An image state above a polarizable sheet in a pressing field

A sheet with screening length r₀ = 100 gives v = 0.25/z − 0.25∫₀^∞ e^(−t) dt/(z + 50t). In atomic units H = −½ d²/dz² + V on the continuum z > 0, with a hard wall at 0 and V = −v + 0.0001z. Enclose E, the second level.

Bounds are rounded outwards (lower ones down, upper ones up), and coefficients so as to raise the parabola. Gaps and percentages come from the printed numbers.

Near 0, v ≈ 0.25/z − 0.005 ln(28.07/z), and far out v ≈ 12.5/z² − 1250/z³. Since V ≥ −0.25/z, the Coulomb level with one node, n = 2, gives E ≥ −0.25²/(2·2²) = −1/128. V is concave in z², so it lies below the parabola −0.003253 + 0.000002803z² that touches at z = 38. Its frequency is ω = √0.000005606, so E ≤ −0.003253 + 3.5ω ≤ 0.005034.

Some values, each from the unrounded v:
z | z·v | V | parabola
0.7 | 0.237 | −0.338 | −0.00325
2 | 0.222 | −0.111 | −0.00324
6 | 0.194 | −0.0317 | −0.00315
10 | 0.175 | −0.0165 | −0.00297
20 | 0.145 | −0.00526 | −0.00213
40 | 0.112 | 0.00121 | 0.00123
60 | 0.0922 | 0.00446 | 0.00684
100 | 0.0693 | 0.00931 | 0.0248

Temple's E ≥ ⟨H⟩ − variance/(ρ − ⟨H⟩) needs a floor ρ under all but two levels. Counting nodes in a staircase below V gives ρ = 0.00468.

Lehmann's and Ritz's bounds from z (1 + (α − 0.25)z)exp(−αz), with a geometric sequence of α chosen afresh in each row. The moments (uncertified) are Ritz's, and the variance is that of the mixture with the highest Temple bound. Gaps are relative to the last ⟨v⟩.
functions | first α | ratio | ⟨z⟩ | ⟨v⟩ | variance | lower | upper | gap/⟨v⟩ | seconds, given the α
2 | 0.11 | 2 | 26.4 | 0.00950 | 5.4e-7 | −0.00028 | −0.00016 | 0.012 | 0.02
3 | 0.15 | 1.2 | 24.1 | 0.0103 | 1.3e-7 | −0.000236 | −0.000213 | 0.0023 | 0.02
4 | 0.1 | 1.3 | 24.6 | 0.0102 | 8.3e-8 | −0.000236 | −0.000222 | 0.0014 | 0.02
6 | 0.1 | 1.3 | 24.6 | 0.0102 | 5.7e-9 | −0.0002239 | −0.0002227 | 1.2e-4 | 0.03
9 | 0.1 | 1.3 | 24.6 | 0.0102 | 9.1e-10 | −0.00022290 | −0.00022277 | 1.3e-5 | 0.04
13 | 0.08 | 1.3 | 24.6 | 0.0102 | 8.6e-11 | −0.000222795 | −0.000222781 | 1.4e-6 | 0.06
18 | 0.1 | 1.2 | 24.6 | 0.0102 | 9.6e-12 | −0.0002227850 | −0.0002227829 | 2.1e-7 | 0.08

So −0.0002227850 ≤ E ≤ −0.0002227829. Half of the variance comes from z < 18 with two functions, and from z < 0.071 with 18. Relative to ⟨v⟩, the earlier lower bound falls short of the best upper one by 74% (Coulomb).

Varying r₀:
r₀ | parabola | lower | upper
35 | 0.006196 | 0.002232 | 0.002234
70 | 0.005467 | 0.000620 | 0.000622
100 | 0.005034 | −0.000223 | −0.000222
140 | 0.004605 | −0.000989 | −0.000988
280 | 0.003746 | −0.002385 | −0.002384